Anharmonic zero-point energy of HSI

In dimensionless normal coordinates q ∈ ℝ³, without rotational and Coriolis terms, model HSI by H = Σωᵢ(pᵢ² + qᵢ²)/2 + V₃ + V₄ + 1.5Σqᵢ⁶, with pᵢ = −i∂ᵢ. In cm⁻¹, ω₁ = 2672 (S–H stretch), ω₂ = 805 (bend) and ω₃ = 355 (S–I stretch), and

V₃ = −276q₁³ + 296q₁q₂² − 24q₂²q₃ − 15q₃³,
V₄ = 36q₁⁴ − 137q₁²q₂² − 1.4q₁²q₃² + 16q₂⁴ + 2.8q₂²q₃² + q₃⁴.

These are the leading terms, rounded, of a fit to B3LYP/def2-TZVPP gradients, and the sextic wall is added by hand. Bound the lowest eigenvalue E. All claims are about this model, not about experiment.

Bounds, including any figure marked "at least", are rounded outwards (lower ones down, upper ones up), and the threshold for t is rounded up. Widths and percentages come from the printed numbers.

The wall is needed. Without it, the potential along q = t(−1, 1, 0) is 1738.5t² − 20t³ − 85t⁴, negative beyond t = 4.41, so a wave packet moved out there has arbitrarily low energy.

The harmonic ground state has energy 1916, plus ¾(36 + 16 + 1) + ¼(−137 − 1.4 + 2.8) = 5.85 from V₄ and 8.4375 from the wall. So E ≤ 1930.2875. At second order, V₃'s mean slopes lower this by 266²/5344 + 34.5²/710 = 14.92, and its three-quantum states by 12.47 (7.13 from q₁³). The result, 1902.90, is no bound.

For polynomials Wᵢ(q), ‖(∂ᵢ + Wᵢ)ψ‖² ≥ 0 says that pᵢ² ≥ ∂ᵢWᵢ − Wᵢ². So E ≥ L if the potential plus Σωᵢ(∂ᵢWᵢ − Wᵢ²)/2 − L is a sum of squares. A semidefinite program finds W and Gram matrices of sizes 13 and 7, which are then made exact and checked. The slack is the distance from L to the best upper bound, 1903.90, relative to the 26.4 by which the harmonic state lies above that.

terms in Wᵢ | coefficients | L | slack | time
linear | 7 | 1216.3 | 2600% | 100 ms
linear, and qᵢ², qᵢ³ | 12 | 1627.7 | 1050% | 90 ms
any quadratic (without qᵢ³) | 17 | 1532.9 | 1410% | 90 ms
cubic in qᵢ and one other mode | 30 | 1898.3 | 21% | 100 ms
any cubic | 33 | 1898.5 | 20% | 100 ms

Ritz's method gives E ≤ 1915.61 with up to 2 quanta (10 states), 1904.09 with up to 4 quanta (35 states), 1903.95 with up to 6 quanta (84 states) and 1903.90 with up to 14 quanta (680 states).

The last certificate's largest terms are

W₁ ≈ 0.996q₁ − 0.101q₁² − 0.078 + 0.061q₂² − 0.032q₁q₂²
W₂ ≈ 0.989q₂ + 0.164q₁q₂ − 0.063q₁²q₂ − 0.023q₂q₃ + 0.019q₂³
W₃ ≈ 1.01q₃ − 0.068 − 0.039q₃² + 0.014q₃³ − 0.013q₂²

To first order, −276q₁³ calls for 3·(−276)/8016 = −0.10 as the coefficient of q₁² in W₁; the optimum has −0.10. The dual program is a relaxation: it minimizes the energy over moments of q that obey just these inequalities. The next table gives the fall in L when one Wᵢ alone is kept linear, and uncertified moments for linear W / cubic W / the best Ritz state.

mode | loss | ⟨q⟩ | ⟨q²⟩ | ⟨q⁴⟩
1 (2672) | 350 | −0.123 / 0.099 / 0.096 | 0.753 / 0.531 / 0.525 | 7.56 / 0.80 / 0.85
2 (805) | 22 | 0 | 1.286 / 0.508 / 0.504 | 23.10 / 0.81 / 0.75
3 (355) | 6.1 | 0.107 / 0.090 / 0.085 | 0.537 / 0.497 / 0.489 | 0.93 / 0.74 / 0.70

Of the first row's slack, the second row (one-mode terms) removes 60%, and the fourth (those and pairs of modes) 99.19%. For this model of HSI, 1898.5 ≤ E ≤ 1903.90, a width of 0.28% of E. The harmonic value 1916 is too high by at least 12, and the second-order one is not excluded. With the wall raised from 1.5, the same methods give [1909, 1921] (width 12) at 4.5 and [1941, 1965] (width 24) at 15.

Gaps and ratios use the printed bounds unless stated. Intermediate decimals and uncertified values are each rounded from full precision. The final lower bound is the row 'any cubic', and needs its whole certificate, not just the terms printed.